Saturation field of competing exchange on a modulated face-centred cubic lattice, J = (0.8, −1, 0.6, 1)

Spins 1/2 sit on an infinite face-centred cubic lattice with a periodic pattern of couplings. Its 3D cell has two sites (A1, A2), and A2(−1,−1,0) is A2 shifted by (−1,−1,0) cells. Each cell's twelve bonds form four symmetry classes:
class 1, J₁ = 0.8: A1–A2, A1–A2(−1,−1,0), A1–A2(−1,0,−1), A1–A2(0,−1,−1) (making separate nets)
class 2, J₂ = −1: A1–A1(0,1,0), A2–A2(1,0,0) (making chains)
class 3, J₃ = 0.6: A1–A2(−1,0,0), A1–A2(0,−1,0), A1–A2(0,0,−1), A1–A2(−1,−1,−1) (making separate nets)
class 4, J₄ = 1: A1–A1(1,0,0), A2–A2(0,1,0) (making chains)
H = Σ J Sᵢ·Sⱼ − h Σ Sᶻᵢ counts each bond once, with ħ = 1. Bound h*, the least h at which the fully polarized state is a ground state.

Bounds are rounded outwards (lower ones down, upper ones up), and a tiny safety margin can shift even round values. Gaps come from the printed bounds.

Let p₁, p₂, p₃, p₄ average the singlet projector Π = 1/4 − S·S by class, and n average ν = 1/2 − Sᶻ. A cell's energy exceeds the polarized state's by −3.2 p₁ + 2p₂ − 2.4 p₃ − 2p₄ + 2hn. Since 0 ≤ Πᵢⱼ ≤ νᵢ + νⱼ, and the antiferromagnetic couplings sum to 7.6 at A1, h* ≤ 7.6.

Give a magnon, or one flipped spin, the amplitudes u = 1, −1 on A1, A2 in every cell. A bond's Π is then (Δu)²/2, and by class Σ(Δu)² is 4 × 2² = 16, 0, 4 × 2² = 16 and 0. So h* ≥ (0.8 × 16 + 0.6 × 16)/(2 × 2) = 28/5 = 5.6.

A search for compact bound states of two, three or four magnons found none that beats one magnon.

Spread the coefficients of −3.2 p₁ + 2p₂ − 2.4 p₃ − 2p₄ + 2hn over a cluster to make an operator W, perhaps with added terms whose weights cancel over equivalent places. If W ≥ 0, then summing its symmetry copies shows that no state lies below the polarized one, so h* ≤ h. Here is one of 12 clusters tried with tuned weights, the best trade-off of bound and simplicity in its size range:
I, a class-1 bond with four of its 18 neighbours: A1, A2, A1(1,0,0), A2(0,−1,0), A1(1,1,0), A2(−1,−1,0)
The table has the best h at which a search by Newton's method certified each, to 0.001, with the number of free weights in brackets.
cluster | sites | equal weights | tuned weights | added pair terms | added three-site terms | gap relative to 5.600 | seconds
I | 6 | 7.201 | 5.601 (4) | 5.601 (8) | 5.601 (13) | 0.018% | 0.4

At h = 5.61, number the sites of I from 1 to 6 and share out these weights evenly:
Π, class 1, total −3.2: −0.9 over 1–2; −1.1 over 1–6, 2–5; −1.2 over 3–4
Π, class 2, total 2: 2 over 3–5, 4–6
Π, class 3, total −2.4: −2.4 over 1–4, 2–3
Π, class 4, total −2: −2 over 1–3, 2–4
ν, total 11.22: 5.4 over 1, 2; 4.72 over 3, 4; 1.1 over 5, 6
With 1 to 6 flipped spins, W's lowest levels are 0.00090, 0.30, 0.84, 2.4, 6.2, 11. Interval Cholesky factorization proves W ≥ 0.00090 outside the polarized state, where it vanishes, so h* ≤ 5.61. The table's 5.601 comes from a separate certificate at that h, with the weights tuned to seven decimals.

The best upper bound is the table's entry for I with tuned weights, whose certificate isn't printed. So 5.600 ≤ h* ≤ 5.601. The two sides are only 0.001 apart.